Ground-state bootstrap of a Kerr oscillator with one- and three-photon driving

A bosonic mode a has, with no cut-off on the number of quanta,
  H = a†²a² − a†a + 2(a† + a) − 0.5(a†³ + a³).
Bound its lowest eigenvalue E₀ on both sides.

Bounds, including derived ones, are rounded outwards (lower ones down, upper ones up). Widths and growth factors come from the printed numbers, and keep two significant digits.

Means are taken in a ground state, averaged over complex conjugation, so they are real. The equation of motion is
  [a, H] = 2a†a² − 1.5a†² − a + 2
For y(m, n) = ⟨a†ᵐaⁿ⟩, stationarity is the recursion
  2(m − n) y(m + 1, n + 1) + 1.5n y(m + 2, n − 1) − 1.5m y(m − 1, n + 2) + (m − n)(m + n − 2) y(m, n) + 1.5n(n − 1) y(m + 1, n − 2) − 2n y(m, n − 1) + 2m y(m − 1, n) − 1.5m(m − 1) y(m − 2, n + 1) + 0.5n(n − 2)(n − 1) y(m, n − 3) − 0.5m(m − 2)(m − 1) y(m − 3, n) = 0
Some of its first cases, as ⟨[O, H]⟩ = 0, are
  O = a: 2⟨a†a²⟩ − 1.5⟨a²⟩ − ⟨a⟩ + 2 = 0
  O = a²: 4⟨a†a³⟩ − 3⟨a†a²⟩ + ⟨a⟩ = 0
  O = a†a²: 2⟨a†²a³⟩ + 1.5⟨a⁴⟩ − 3⟨a†a³⟩ + ⟨a†a²⟩ − 5⟨a²⟩ + 4⟨a†a⟩ = 0
  O = a³: 6⟨a†a⁴⟩ − 4.5⟨a†²a²⟩ + 3⟨a³⟩ + 6⟨a²⟩ − 9⟨a†a⟩ − 3 = 0
No operator lowers the ground energy, so ⟨O†[H, O]⟩ ≥ 0:
  O = a: −2⟨a†²a²⟩ + 1.5⟨a³⟩ + ⟨a†a⟩ − 2⟨a⟩ ≥ 0
  O = a†: 2⟨a†²a²⟩ − 1.5⟨a³⟩ + 3⟨a†a⟩ + 2⟨a⟩ − 1 ≥ 0
  O = a†a: 4.5⟨a³⟩ − 2⟨a⟩ ≥ 0
  O = a²: −4⟨a†³a³⟩ + 3⟨a†a⁴⟩ + 3⟨a³⟩ − 4⟨a†a²⟩ ≥ 0
  O = a†²: 4⟨a†³a³⟩ − 3⟨a†a⁴⟩ + 24⟨a†²a²⟩ − 9⟨a³⟩ + 4⟨a†a²⟩ + 24⟨a†a⟩ + 8⟨a⟩ ≥ 0

For a short certificate, H equals −5.9 + v†Gv, where the positive pivots of G's Gaussian elimination show that it is a sum of squares:
  v = (a², a†a, a, a†, 1), G = [0.669, 0, 0.529, −0.5, 0.202; 0, 0.331, −0.363, −0.166, −1.32; 0.529, −0.363, 0.842, −0.202, 1.64; −0.5, −0.166, −0.202, 0.467, 0.526; 0.202, −1.32, 1.64, 0.526, 5.433], pivots ≈ 0.67, 0.33, 0.026, 0.0051, 0.066
So E₀ ≥ −5.9.

By themselves, squares O†O with O above degree 2 add nothing, since their leading terms can't cancel. They count in the rows that impose both ⟨O†O⟩ ≥ 0 and ⟨O†[H, O]⟩ ≥ 0. The table has the least and greatest ⟨H⟩ that the constraints allow, for all O up to a degree, from exactly checked semidefinite duals. The width between them is relative to 0.977, the best upper bound's gain over the best coherent state, whose energy is about −4.107.

constraints | free moments | lower | upper | width | seconds
squares only | 8 | −5.540 | none | — | 0.02
both, degree 2 | 8 | −5.529 | −2.097 | 3.5 | 0.03
both, degree 3 | 11 | −5.0856 | −4.983 | 0.11 | 0.07
both, degree 4 | 14 | −5.08355811 | −5.083532 | 2.7×10⁻⁵ | 0.1
both, degree 5 | 17 | −5.083557556 | −5.083557555 | 1.0×10⁻⁹ | 0.2

A trial state with 70 oscillator states gives E₀ ≤ −5.083557555. With constraints left out at degree 4, each bound's distance from the opposite end of the best interval, [−5.083557556, −5.083557555], grows by the factor in brackets:

restriction | lower | upper
O above degree 2 only annihilates | −5.203 (×2.2×10⁵) | −4.464 (×24000)
O above degree 2 has at most one creation operator | −5.0848 (×2200) | −5.0764 (×280)
⟨O†[H, O]⟩ ≥ 0 only to degree 3, stationarity kept | −5.0835606 (×5.5) | −5.08318 (×15)
⟨O†O⟩ only to degree 3 | −5.08415 (×1100) | −5.059 (×960)

With ⟨H⟩ at most the trial state's energy, the constraints bound other means, beside uncertified values.

mean of | certified at degree 4 | an optimum with squares only
a†a | [1.80279, 1.80280] | 2.13
a†²a² | [2.57648, 2.57650] | 3.46
a† + a | [−2.08872, −2.08870] | −2.08
a†² + a² | [0.20734, 0.20736] | −0.29

The best coherent state, rounded to a = −0.9 + i, gives E₀ ≤ −4.104. On the Fock states |0⟩, |1⟩, |2⟩, |3⟩, |5⟩,
  H = [0, 2, 0, −0.5√6, 0; 2, −1, 2√2, 0, 0; 0, 2√2, 0, 2√3, −√15; −0.5√6, 0, 2√3, 3, 0; 0, 0, −√15, 0, 15],
and the vector (0.28, −0.91, 1, −0.4, 0.2) gives E₀ ≤ −4.72. The ratio ⟨a†²a²⟩/⟨a†a⟩² is in [0.7927, 0.7928], so the number distribution is narrower than Poisson's. The variance of a + a† is in [0.4501, 0.4503], below the vacuum's 1.